Lowest level of a quantum-well structure with 100 meV barriers

In this cross-section the outer rectangles reach to infinity. The inner columns are 4, 5 and 8 nm wide, and the inner rows, from the top, 8, 6 and 6 nm high.

  1   [2]  [3]   4    5
 [6]  [7]  [8]  [9]  10
 11  [12]  13  [14]  15
 16  [17] [18] [19]  20
 21  [22]  23  [24]  25

Brackets mark the well material, with V = 0 and effective mass m = 0.06. Elsewhere V = 100 meV and m = 0.067. Bound the lowest level E of −∇·c∇ + V in the plane, where c = (38.1/m) meV·nm², and its binding energy below the continuum of the quantum wells. Then bound the probabilities of some well-occupied rectangles.

Bounds, including those on the binding energy and probabilities, are rounded outwards (lower ones down, upper ones up). Gaps, binding energies and the probabilities' ranges come from the printed bounds.

In meV and nm, c = 635.0 in the well and 568.7 outside. Motion along any one column or row costs at least that line's one-dimensional lowest level ε.

line | well widths | ε ≥
column 1, 6, 11, 16, 21 | 8 nm | 33.8
column 2, 7, 12, 17, 22 | unbounded | 0
column 3, 8, 13, 18, 23 | unbounded and 6 nm | 0
column 4, 9, 14, 19, 24 | unbounded | 0
column 5, 10, 15, 20, 25 | no well | 100
row 1, 2, 3, 4, 5 | 9 nm | 29.5
row 6, 7, 8, 9, 10 | unbounded | 0
row 11, 12, 13, 14, 15 | 4 nm and 8 nm | 33.2
row 16, 17, 18, 19, 20 | 17 nm | 12.4
row 21, 22, 23, 24, 25 | 4 nm and 8 nm | 33.2

The outermost lines put the continuum's edge between 29.5458 and 29.5459. With ε as the potential along the other axis, and the smaller c throughout, the adiabatic bound is E ≥ 9.9 by columns and 17.2 by rows. Hard walls around a 9 nm strip give E ≤ 635.0×π²/81 ≤ 77.4, too high to show binding.

Hersch's method gives each shared border its own number p, and adds p∫ψ² over that border to the energy on one side and −p∫ψ² on the other, which changes nothing in total. Each rectangle then separates into intervals with these Robin coefficients at their ends (c∂ψ/∂n + pψ = 0), and E is at least the lowest rectangle's level. The table gives each interval's two coefficients and its ground state, with rounded constants and coordinates measured within the rectangle, and adds up the exact levels, each rounded down.

rectangle | x ends: ground state | y ends: ground state | level ≥
1 | (open, −164): exp(0.288x) | (−128, open): exp(−0.225y) | 100 − 47.3 − 28.9 = 23.8
2 | (164, −12): cos(0.203x − 0.90) | (−42, open): exp(−0.0661y) | 26.1 − 2.8 = 23.3
3 | (12, 176): cos(0.205x − 0.092) | (−46, open): exp(−0.0724y) | 26.7 − 3.4 = 23.3
4 | (−176, 134): cosh(0.310(8−x) + 1.0) | (−112, open): exp(−0.197y) | 100 − 54.7 − 22.1 = 23.2
5 | (−134, open): exp(−0.236x) | (−160, open): exp(−0.281y) | 100 − 31.6 − 45.1 = 23.3
6 | (open, −54): exp(0.0850x) | (174, 128): cos(0.210y − 0.92) | −4.6 + 28.0 = 23.4
7 | (54, −10): cos(0.121x − 0.61) | (92, 42): cos(0.149y − 0.77) | 9.2 + 14.0 = 23.2
8 | (10, 24): cos(0.102x − 0.15) | (124, 46): cos(0.162y − 0.88) | 6.5 + 16.7 = 23.2
9 | (−24, 222): sin(0.117(8−x) + 0.32) | (36, 112): cos(0.152y − 0.36) | 8.6 + 14.6 = 23.2
10 | (−222, open): exp(−0.390x) | (−2, 160): sin(0.137(8−y) + 0.45) | 100 − 86.7 + 10.6 = 23.9
11 | (open, −108): exp(0.190x) | (64, −174): cosh(0.313y + 0.38) | 100 − 20.6 − 55.7 = 23.7
12 | (108, 70): cos(0.252x − 0.59) | (42, −92): cosh(0.163y + 0.43) | 40.2 − 17.0 = 23.2
13 | (−70, −92): cosh(0.255x − 0.53) | (−56, −124): cosh(0.263y − 0.39) | 100 − 37.0 − 39.4 = 23.6
14 | (92, 216): sin(0.205(8−x) + 0.54) | (26, −36): cosh(0.0714y + 0.65) | 26.7 − 3.3 = 23.4
15 | (−216, open): exp(−0.380x) | (42, 2): cos(0.107y − 0.61) | 100 − 82.1 + 6.4 = 24.3
16 | (open, −200): exp(0.352x) | (76, −64): sinh(0.105y + 1.1) | 100 − 70.4 − 6.3 = 23.3
17 | (200, −40): sin(0.179x + 0.52) | (108, −42): sin(0.0708y + 0.39) | 20.3 + 3.1 = 23.4
18 | (40, −42): cosh(0.0694x + 1.5) | (138, 56): cos(0.204y − 0.82) | −3.1 + 26.4 = 23.3
19 | (42, 204): sin(0.178(8−x) + 0.51) | (64, −26): cos(0.0722y − 0.95) | 20.0 + 3.3 = 23.3
20 | (−204, open): exp(−0.359x) | (44, −42): sinh(0.0714y + 1.6) | 100 − 73.2 − 2.9 = 23.9
21 | (open, −194): exp(0.341x) | (open, −76): exp(0.134y) | 100 − 66.2 − 10.2 = 23.6
22 | (194, 26): cos(0.257x − 0.87) | (open, −108): exp(0.170y) | 42.0 − 18.4 = 23.6
23 | (−26, −130): cosh(0.274x − 0.17) | (open, −138): exp(0.243y) | 100 − 42.8 − 33.5 = 23.7
24 | (130, 204): cos(0.217x − 0.76) | (open, −64): exp(0.101y) | 29.8 − 6.5 = 23.3
25 | (−204, open): exp(−0.359x) | (open, −44): exp(0.0774y) | 100 − 73.2 − 3.5 = 23.3

Hence E ≥ 23.2, set by rectangles 4, 7, 8, 9 and 12. Subdividing tightens this. Each row below uses the optimal p on its grid for the lower bound, and Rayleigh–Ritz with piecewise biquadratic functions for the upper one. Those end in exponential tails.

parts per inner side | per open side | numbers p | lower | upper | gap/binding | time
1 | 1 | 40 | 23.40 | 25.80 | 46% | 7 ms
2 | 2 | 180 | 24.10 | 24.70 | 12% | 20 ms
4 | 4 | 760 | 24.311 | 24.392 | 1.6% | 50 ms
8 | 8 | 3120 | 24.358 | 24.376 | 0.35% | 0.2 s
16 | 17 | 13284 | 24.3709 | 24.3753 | 0.085% | 1.6 s

It binds by 5.1705 to 5.1750 meV (the table divides by the first), where the adiabatic bound allows 12.4 and the certificate 6.4.

Add a potential ±v where the ground state has probability P. As a trial state it gives E(±v) ≤ E ± vP, so with E ≤ 24.3753, Hersch's lower bounds on E(+v) and E(−v) confine P.

place | v | E(+v) ≥ | E(−v) ≥ | proved range of P | best trial state
8 | 2 | 24.6760 | 24.0265 | 15.0% to 17.5% | 16.2%
9 | 2 | 24.5962 | 24.1023 | 11.0% to 13.7% | 12.3%
7 | 2 | 24.5879 | 24.1178 | 10.6% to 12.9% | 11.8%
3 | 1 | 24.4715 | 24.2383 | 9.6% to 13.7% | 11.6%
the barrier | 5 | 24.8670 | 23.8260 | 9.8% to 11.0% | 10.4%